An off-centre donor in a flat parabolic wire and a perpendicular magnetic field

The confinement has ω_x = 1, and B = 1 lies along z. In effective atomic units and without spin, H = ½(p + A)² + ½(x − 0.5)² − 1/r, with A = (0, x). Enclose E, the lowest level, in the 2D continuum.

Bounds, including intermediate ones, are rounded outwards (lower ones down, upper ones up), and each ε up to which W ≥ 0 is proved is rounded down. Gaps and percentages come from the printed numbers.

Expanded, H = H₀ − 1/r with H₀ = ½p² + x² − ½x + x p_y + 0.125. Its normal modes have Ω⁴ − 2Ω² = 0, or Ω = 0 and 1.4142. So its spectrum starts at E₀ ≈ 0.7071.

By the diamagnetic inequality, 0.49(p + A)² − 1/r ≥ −2/0.98. The rest of H is at least 0.071, so E ≥ −1.970. Giving 0.22p² to the attraction puts its level n = 1/2 at −2/0.44. Then H₀ − 0.22p² has Ω⁴ − 1.12Ω² = 0, or Ω = 0 and 1.058; and a classical minimum of −11/24, so it's at least 0.070. Together, E ≥ −4.476. From above, the trial function e^(−λr) with n, m = 1/2, 0 has ⟨H⟩ = 0.5λ² − 2λ + 0.125 + 0.75/λ², and λ = 2.2 gives E ≤ −1.700.

To prove E ≥ ε, show that H − ε has no negative eigenvalue. For a share t of the kinetic energy, write H − ε = [t(p² + λ²)/2 − 1/r] + W. The bracket is diagonal in the Sturmians, which are Coulomb functions with the common exponent λ and ⟨1/r⟩ = 1. Its entries are tλn − 1, with n = radial nodes + |m| + ½, so only the first few are negative. If W ≥ 0, then W ≥ WP(PWP)⁻¹PW for any projector P (Aronszajn), and with P on a few Sturmians that leaves a finite matrix. For one function φ, with w = ⟨s, Wφ⟩ on each Sturmian s, the determinant changes sign, so that one negative eigenvalue is lifted, if ⟨φ, Wφ⟩ + Σw²/(tλn − 1) < 0. Sturmians left out of a table have w = 0.

Take t = 0.46, λ = 2.5 and ε = −1.9. Then H₀ − 0.23p² has Ω⁴ − 1.08Ω² = 0, or Ω = 0 and 1.03923; and a classical minimum of −0.71875, so it's at least −0.19914. That is at least ε + tλ²/2 = −0.4625, so W ≥ 0. For the single Sturmian φ with n, m = 1/2, 0,
  Wφ = [0.675/r − 1.1 + x² − ½x + x p_y]φ.
The table has each operator's element between s and φ at λ = 1. By scaling, w is their sum with the weights −1.1/2.5 = −0.44, 1/2.5³ = 0.064, −0.5/2.5² = −0.08 and 1/2.5 = 0.4, plus 0.675 for s = φ.
s (n, m) | overlap | x² | x | x p_y | w | tλn − 1 | w²/(tλn − 1)
1/2, 0 | 1/2 | 3/8 | 0 | 0 | 0.4790 | −0.425 | −0.5399
3/2, 0 | −1/2 | −9/8 | 0 | 0 | 0.1480 | 0.725 | 0.03021
3/2, 1 | 0 | 0 | 3√2/8 | 0 | −0.04243 | 0.725 | 0.0025
3/2, −1 | 0 | 0 | 3√2/8 | 0 | −0.04243 | 0.725 | 0.0025
5/2, 0 | 0 | 9/8 | 0 | 0 | 0.07200 | 1.875 | 0.0028
5/2, 1 | 0 | 0 | −√6/8 | 0 | 0.02449 | 1.875 | 3.2e-4
5/2, −1 | 0 | 0 | −√6/8 | 0 | 0.02449 | 1.875 | 3.2e-4
5/2, 2 | 0 | 5√6/16 | 0 | √6/8 | 0.1715 | 1.875 | 0.01569
5/2, −2 | 0 | 5√6/16 | 0 | −√6/8 | −0.07348 | 1.875 | 0.0029
7/2, 0 | 0 | −3/8 | 0 | 0 | −0.02400 | 3.025 | 1.9e-4
7/2, 2 | 0 | −√30/16 | 0 | 0 | −0.02191 | 3.025 | 1.6e-4
7/2, −2 | 0 | −√30/16 | 0 | 0 | −0.02191 | 3.025 | 1.6e-4
The last column and ⟨φ, Wφ⟩ = 0.4790 add up to −0.0032 < 0. That lifts the bracket's only negative entry, so E ≥ −1.9.

A mixture φ = Σ c·s does better, at t = 0.43, λ = 3 and ε = −1.81. Then H₀ − 0.215p² has Ω⁴ − 1.14Ω² = 0, or Ω = 0 and 1.0677; and a classical minimum of −43/112, so it's at least 0.14992. That covers ε + tλ²/2 = 0.125. With ⟨X⟩ for ⟨s, Xφ⟩ at λ = 3,
  w = ⟨s, Wφ⟩ = 1.71·n·c − 2.565⟨1⟩ + ⟨x²⟩ − 0.5⟨x⟩ + ⟨x p_y⟩.
s (n, m) | c | ⟨1⟩ | ⟨x²⟩ | ⟨x⟩ | ⟨x p_y⟩ | w | tλn − 1 | w²/(tλn − 1)
1/2, 0 | 8 | 1.500 | 0.1528 | 0 | 0 | 3.145 | −0.355 | −27.86
3/2, 0 | −1 | −1.833 | −0.5139 | 0 | 0 | 1.623 | 0.935 | 2.817
3/2, 1 | 0 | 0 | 0 | 0.6482 | 0 | −0.3241 | 0.935 | 0.11
3/2, −1 | 0 | 0 | 0 | 0.6482 | 0 | −0.3241 | 0.935 | 0.11
5/2, 0 | 0 | 0.3333 | 0.6250 | 0 | 0 | −0.2299 | 2.225 | 0.024
5/2, 1 | 0 | 0 | 0 | −0.5103 | 0 | 0.2552 | 2.225 | 0.029
5/2, −1 | 0 | 0 | 0 | −0.5103 | 0 | 0.2552 | 2.225 | 0.029
5/2, 2 | 0 | 0 | 0.3686 | 0 | 1.021 | 1.390 | 2.225 | 0.8684
5/2, −2 | 0 | 0 | 0.36856 | 0 | −1.0206 | −0.6520 | 2.225 | 0.19
7/2, 0 | 0 | 0 | −0.3194 | 0 | 0 | −0.3194 | 3.515 | 0.029
7/2, 1 | 0 | 0 | 0 | 0.09623 | 0 | −0.04812 | 3.515 | 6.6e-4
7/2, −1 | 0 | 0 | 0 | 0.09623 | 0 | −0.04812 | 3.515 | 6.6e-4
7/2, 2 | 0 | 0 | −0.2409 | 0 | −0.2282 | −0.4691 | 3.515 | 0.063
7/2, −2 | 0 | 0 | −0.24090 | 0 | 0.22822 | −0.01268 | 3.515 | 4.6e-5
9/2, 0 | 0 | 0 | 0.05556 | 0 | 0 | 0.05556 | 4.805 | 6.4e-4
9/2, 2 | 0 | 0 | 0.04392 | 0 | 0 | 0.04392 | 4.805 | 4.0e-4
9/2, −2 | 0 | 0 | 0.04392 | 0 | 0 | 0.04392 | 4.805 | 4.0e-4
Here Σ cw = 23.54 and the last column sums to −23.59. Their total is negative, so E ≥ −1.81.

Now P takes all Sturmians with n ≤ N. The upper bound is Rayleigh–Ritz's in the same shells, with its own λ, and both are checked in interval arithmetic.
N | functions | λ | t | lower | upper | gap/binding | seconds, given λ
1/2 | 1 | 2.4 | 0.47 | −1.88 | −1.700 | 0.073 | 0.01
3/2 | 4 | 3 | 0.43 | −1.801 | −1.719 | 0.033 | 0.01
5/2 | 9 | 2.5 | 0.46 | −1.7700 | −1.7594 | 0.0043 | 0.01
9/2 | 25 | 3 | 0.42 | −1.76394 | −1.76322 | 2.9e-4 | 0.02
13/2 | 49 | 3 | 0.42 | −1.763557 | −1.763496 | 2.5e-5 | 0.02
19/2 | 100 | 4 | 0.28 | −1.7635208 | −1.76351782 | 1.2e-6 | 0.03
27/2 | 196 | 4 | 0.28 | −1.763518797 | −1.763518756 | 1.7e-8 | 0.07
With E₀ ≈ 0.7071067812, the binding energy obeys 2.470625537 ≤ E₀ − E ≤ 2.470625579, and relative gaps use its lower end. The earlier lower bounds fall short of the best upper one by 8.4% (diamagnetic inequality), 110% (shared kinetic energy), 5.5% (one-function projection) and 1.9% (mixture).

Perturbation theory from −2 adds 0.3125 at first order, and −0.03882 (|m| = 0), −21/1024 (|m| = 1) and −0.06763 (|m| = 2) at second order. Its total, −1.8145, is below the best lower bound by 2.1% of the binding energy.

Keeping only the lowest angular momenta, at N = 13/2 and the same λ, with t searched afresh:
max abs(m) | its weight in ψ at N = 27/2 (uncertified) | lower | upper
0 | 0.9870 | −1.805 | −1.711
1 | 0.0044 | −1.798 | −1.722
2 | 0.0083 | −1.7656 | −1.7618
3 | 8.4e-5 | −1.7651 | −1.7622
4 | 1.7e-4 | −1.76368 | −1.76341

At N = 13/2 and λ = 3, a small t leaves more Sturmians with tλn < 1, and a large t makes W ≥ 0 fail sooner:
t | 1/(tλ) | W ≥ 0 is proved up to ε = | lower
0.04 | 8.33 | 0.507 | none found
0.1 | 3.33 | 0.205 | −1.76394
0.2 | 1.67 | −0.310 | −1.76366
0.42 | 0.794 | −1.680 | −1.763557
0.45 | 0.741 | −2.064 | −2.064

The best Ritz function's moments (uncertified), with the first trial's in brackets, are ⟨1/r⟩ ≈ 4.17 (4.40), ⟨x²⟩ ≈ 0.154 (0.155), ⟨y²⟩ ≈ 0.168 (0.155), ⟨x⟩ ≈ 0.0499 (0) and ⟨L_z⟩ ≈ 0.00502 (0).

Varying B:
B | E₀ | binding at least | at most
0.35 | 0.5297 | 2.3288 | 2.3290
0.7 | 0.6103 | 2.3942 | 2.3945
1 | 0.7071 | 2.4706 | 2.4707
1.4 | 0.8602 | 2.5865 | 2.5866

The lowest level of H + gx is concave in g, and its slope is the mean ⟨x⟩. So the chords between lower bounds at ±g and E ≤ −1.763518756 enclose that mean.
g | lower at g | lower at −g | mean ≥ | ≤
0.1 | −1.759051906 | −1.769034975 | 0.044 | 0.056
0.01 | −1.763025424 | −1.764022656 | 0.0493 | 0.0504
0.002 | −1.763419284 | −1.763618729 | 0.04973 | 0.04999